The anatomy of a DQG certificate for nitrogen dioxide (NO₂), (13e, 10o)

The model geometry is C2v, with these bond lengths in Å: each N–O 1.18. Angle: O1–N–O2 135°. H is the Coulomb Hamiltonian of 13 electrons in the 10 natural orbitals of a ²A₁ CASSCF/cc-pVTZ solution, with 5 inner orbitals (3 a₁, 2 b₂) kept full. This finite model is defined by its integrals in double precision, and its lower bounds say nothing about the continuum.

Orbitals (C2v labels; main atomic weights):
1 (a₁): σ(N–O); O 2p 45%, N 2s 36%
2 (a₁): mixed; O 2p 57%, N 2p 29%
3 (b₂): σ(N–O); O 2p 68%, N 2p 30%
4 (b₁): π(N–O); O 2p 50%, N 2p 49%
5 (b₂): mixed; O 2p 90%, N 2p 9%
6 (a₂): nonbonding π; O 2p 99%
7 (a₁): in-plane π*(N–O); O 2p 52%, N 2p 31%
8 (b₁): π*(N–O); N 2p 50%, O 2p 48%
9 (a₁): σ*(N–O); O 2p 36%, N 2s 30%, N 2p 21%
10 (b₂): σ*(N–O); N 2p 47%, O 2p 31%

The determinant Φ with occupations |2222221000⟩ and unpaired spins up lies at −204.0957 hartree. E is H's lowest doublet eigenvalue, in millihartree (mEh) from there, and −E will be called the correlation energy. Which spin and symmetry blocks of the D, Q and G conditions carry the lower bound, and which squares hold its slack?

Energy bounds are rounded outwards (lower ones down, upper ones up). The gaps and percentages that follow come from the printed numbers, except the channels' shares in Φ and Ψ, which are rounded to add up to 100%.

⟨H⟩ is linear in the one- and two-electron density matrices (the moments), so its minimum under conditions that every state obeys is a lower bound, here certified in interval arithmetic. The minimizing moments are called the optimum. With annihilators a, occupations n = a†a and their total N, ⟨B†B⟩ ≥ 0 for any linear combination B of monomials aa (D), a†a† (Q) or a†a (G). For aaa (T1) or a†aa (T2), the three-electron terms cancel in ⟨B†B + BB†⟩ ≥ 0. T2′ is ⟨B†B + CC†⟩ ≥ 0, where C is of type a†aa and B adds single annihilators to it. The moments are averaged over the doublet (Φ's and Ψ's below, too), and obey the sum rules ⟨S²⟩ = 3/4 and ⟨X(N − 13)⟩ = 0 for X = 1 or a†a. So the 13 electrons form 24 singlet and 54 triplet pairs, and the 7 holes 15/2 and 27/2. The singlet operators are P(p,q) = (a_p↑a_q↓ + a_q↑a_p↓)/√2, P(p,p) = a_p↑a_p↓ and C(p,q) = (a†_p↑a_q↑ + a†_p↓a_q↓)/√2, and the triplets are represented by R(p,q) = a_p↑a_q↑ and M(p,q) = a†_p↑a_q↓. Each condition thus splits into a singlet and a triplet channel, which are matrices with a row for each operator.

Full CI (3,498 ²A₁ functions) gives a state Ψ with the leading weights |2222221000⟩ 0.901, |2222112100⟩ 0.019, |2222201200⟩ 0.015, |2212211110⟩ 0.0078, |2220221200⟩ 0.0055, |1221222100⟩ 0.0052 and occupations 1.986, 1.982, 1.969, 1.967, 1.964, 1.929, 1.035, 0.105, 0.037, 0.025. Ψ proves E ≤ −190.60 and is numerically exact, so a lower bound's gap to that is its own slack. DQG gives E ≥ −225.0 in 0.4 s, a gap of 34.4 mEh, or 18% of the correlation energy.

The multipliers found write H − L = Σ w B†B, with L the bound and w ≥ 0 in mEh, up to the sum rules and the spin average. So in Φ the squares add up to −L = 225 mEh. These are the largest, with the leading terms of each normalized B (all such details are uncertified).
block | terms of B that annihilate Φ | its other terms | w | ⟨B†B⟩ in Φ | product
G singlet B₂ | 0.45 C(3,9) + 0.35 C(6,8) − 0.30 C(5,7) + … | 0.14 C(8,6) − 0.14 C(7,5) + 0.08 C(9,3) − 0.07 C(10,7) − 0.03 C(9,5) + … | 2112 | 0.040 | 84.5
G singlet A₁ | 0.53 C(3,10) − 0.52 C(2,9) + 0.39 C(4,8) + … | 0.13 C(8,4) + 0.11 C(7,1) + 0.11 C(6,6) − 0.09 C(9,2) + 0.09 C(10,3) + … | 1625 | 0.045 | 73.1
Q singlet A₁ | 0.54 P†(1,1) + 0.38 P†(2,2) + 0.37 P†(3,3) + … | 0.11 P†(8,8) + 0.08 P†(10,10) + 0.07 P†(9,9) + … | 428 | 0.022 | 9.42
G triplet A₁ | 0.45 M(2,9) − 0.43 M(3,10) − 0.38 M(10,10) + … | −0.05 M(9,2) + 0.04 M(10,3) + 0.04 M(8,4) − 0.04 M(9,7) + 0.02 M(7,1) + … | 632 | 0.0075 | 4.74
That is 76% of the sum.

In Ψ they add up to the gap, and the bound would be exact if every B annihilated Ψ. These are the largest there.
block | terms of B that annihilate Φ | its other terms | w | ⟨B†B⟩ in Ψ | product
G singlet B₂ | 0.45 C(3,9) + 0.35 C(6,8) − 0.30 C(5,7) + … | 0.14 C(8,6) − 0.14 C(7,5) + 0.08 C(9,3) − 0.07 C(10,7) − 0.03 C(9,5) + … | 2112 | 0.0017 | 3.59
G singlet A₁ | 0.53 C(3,10) − 0.52 C(2,9) + 0.39 C(4,8) + … | 0.13 C(8,4) + 0.11 C(7,1) + 0.11 C(6,6) − 0.09 C(9,2) + 0.09 C(10,3) + … | 1625 | 0.0013 | 2.11
G singlet A₁ | 0.65 C(2,9) + 0.30 C(1,7) + 0.28 C(9,9) + … | 0.22 C(2,2) − 0.14 C(7,7) − 0.12 C(1,1) + 0.07 C(7,1) − 0.05 C(5,5) + … | 397 | 0.0037 | 1.47
G triplet A₁ | 0.45 M(2,9) − 0.43 M(3,10) − 0.38 M(10,10) + … | −0.05 M(9,2) + 0.04 M(10,3) + 0.04 M(8,4) − 0.04 M(9,7) + 0.02 M(7,1) + … | 632 | 0.0023 | 1.45
That is 25% of the sum.

Each channel's share of those two sums, over all its squares before rounding, and the bound without it:
channel | rows | in Φ | in Ψ | E ≥ without it | factor on the gap
D singlet | 55 | 2% | 4% | −227.7 | ×1.08
D triplet | 45 | < 1% | < 1% | −225.0 | ×1.00
Q singlet | 55 | 13% | 16% | −264.3 | ×2.14
Q triplet | 45 | 2% | 8% | −235.9 | ×1.32
G singlet | 100 | 76% | 48% | −1179 | ×28.7
G triplet | 100 | 7% | 24% | −241.2 | ×1.47

Without the G singlet, the optimum violates G, for example on orbitals 3 [σ(N–O)], 6 [nonbonding π], 8 [π*(N–O)] and 9 [σ*(N–O)]. Take B₁ = a†₈↓a₆↓, B₂ = a†₆↑a₈↑ and B₃ = a†₃↑a₉↑.
rounded mean of | Ψ | optimum
B₁†B₁ = n₆↓(1−n₈↓) = n₆↓ − n₆↓n₈↓ | 0.947 | 0.691
B₂†B₂ = (1−n₆↑)n₈↑ = n₈↑ − n₆↑n₈↑ | 0.035 | 0.167
B₃†B₃ = (1−n₃↑)n₉↑ = n₉↑ − n₃↑n₉↑ | 0.010 | 0.124
B₁†B₂ = a†₆↓a₈↓a†₆↑a₈↑ = a†₆↑a†₆↓a₈↓a₈↑ | −0.121 | −0.347
B₁†B₃ = a†₆↓a₈↓a†₃↑a₉↑ = −a†₃↑a†₆↓a₉↑a₈↓ | −0.048 | −0.268
B₂†B₃ = a†₈↑a₆↑a†₃↑a₉↑ = −a†₃↑a†₈↑a₉↑a₆↑ | 0.014 | −0.024
For B = B₁ + B₂ + B₃, the last column gives ⟨B†B⟩ = 0.691 + 0.167 + 0.124 − 2×0.347 − 2×0.268 − 2×0.024 = −0.296, against 0.682 in Ψ.

Without the Q singlet, the optimum violates Q, for example on orbitals 5 [mixed] and 7 [in-plane π*(N–O)]. Take B₁ = a†₅↑a†₅↓ and B₂ = a†₇↑a†₇↓.
rounded mean of | Ψ | optimum
B₁†B₁ = (1−n₅↑)(1−n₅↓) = 1 − n₅↑ − n₅↓ + n₅↑n₅↓ | 0.001 | −0.012
B₂†B₂ = (1−n₇↑)(1−n₇↓) = 1 − n₇↑ − n₇↓ + n₇↑n₇↓ | 0.004 | −0.022
B₁†B₂ = a₅↓a₅↑a†₇↑a†₇↓ = a†₇↑a†₇↓a₅↓a₅↑ | −0.001 | −0.105
The last column's −0.022 for B₂ is already impossible, and the cross term makes it worse. For B = B₁ + B₂, ⟨B†B⟩ = −0.012 − 0.022 − 2×0.105 = −0.244, against 0.003 in Ψ.

Without the G triplet, the optimum violates G, for example on orbitals 3 [σ(N–O)], 6 [nonbonding π], 8 [π*(N–O)] and 9 [σ*(N–O)]. Take B₁ = a†₆↑a₃↓ and B₂ = a†₈↑a₉↓.
rounded mean of | Ψ | optimum
B₁†B₁ = n₃↓(1−n₆↑) = n₃↓ − n₃↓n₆↑ | 0.0323 | 0.0463
B₂†B₂ = (1−n₈↑)n₉↓ = n₉↓ − n₈↑n₉↓ | 0.0126 | 0.0007
B₁†B₂ = a†₃↓a₆↑a†₈↑a₉↓ = a†₃↓a†₈↑a₉↓a₆↑ | −0.0123 | −0.0167
In the last column the cross term's size exceeds the Cauchy–Schwarz limit √(0.0463×0.0007) = 0.0057. For B = B₁ + 2B₂, ⟨B†B⟩ = 0.0463 + 4×0.0007 − 4×0.0167 = −0.0177, against 0.0335 in Ψ.

Without the Q triplet, the optimum violates Q, for example on orbitals 4 [π(N–O)] and 8 [π*(N–O)]. For B = a†₄↑a†₈↑, B†B = (1−n₄↑)(1−n₈↑) = 1 − n₄↑ − n₈↑ + n₄↑n₈↑ has the mean 0.001 in Ψ, but −0.007 in that optimum.

Without the D singlet, the optimum violates D, for example on orbitals 7 [in-plane π*(N–O)], 8 [π*(N–O)] and 10 [σ*(N–O)]. Take B₁ = a₇↓a₇↑, B₂ = a₈↓a₈↑ and B₃ = a₁₀↓a₁₀↑.
rounded mean of | Ψ | optimum
B₁†B₁ = n₇↑n₇↓ | 0.039 | 0.058
B₂†B₂ = n₈↑n₈↓ | 0.028 | 0.038
B₃†B₃ = n₁₀↑n₁₀↓ | 0.003 | 0.010
B₁†B₂ = a†₇↑a†₇↓a₈↓a₈↑ | 0.000 | −0.045
B₁†B₃ = a†₇↑a†₇↓a₁₀↓a₁₀↑ | −0.001 | −0.028
B₂†B₃ = a†₈↑a†₈↓a₁₀↓a₁₀↑ | 0.002 | −0.001
For B = B₁ + B₂ + B₃, the last column gives ⟨B†B⟩ = 0.058 + 0.038 + 0.010 − 2×0.045 − 2×0.028 − 2×0.001 = −0.042, against 0.072 in Ψ.

Dropping a single symmetry block of G gives these lower bounds, and factors on the gap.
symmetry | rows | singlet | triplet
A₁ | 30 | −693 (×14.6) | −235.9 (×1.32)
A₂ | 20 | −230.2 (×1.15) | −225.9 (×1.03)
B₁ | 22 | −235.9 (×1.32) | −226.9 (×1.06)
B₂ | 28 | −1050 (×25.0) | −228.9 (×1.11)

Adding three-index channels to DQG, one at a time:
added | rows | E ≥ | gap closed | seconds
T1 doublet | 330 | −217.5 | 22% | 1.0
T1 quartet | 120 | −222.1 | 8.4% | 0.5
T2′ doublet | 1010 | −192.82 | 94% | 8.6
T2′ quartet | 450 | −211.4 | 40% | 1.7
all four | 1910 | −192.82 | 94% | 11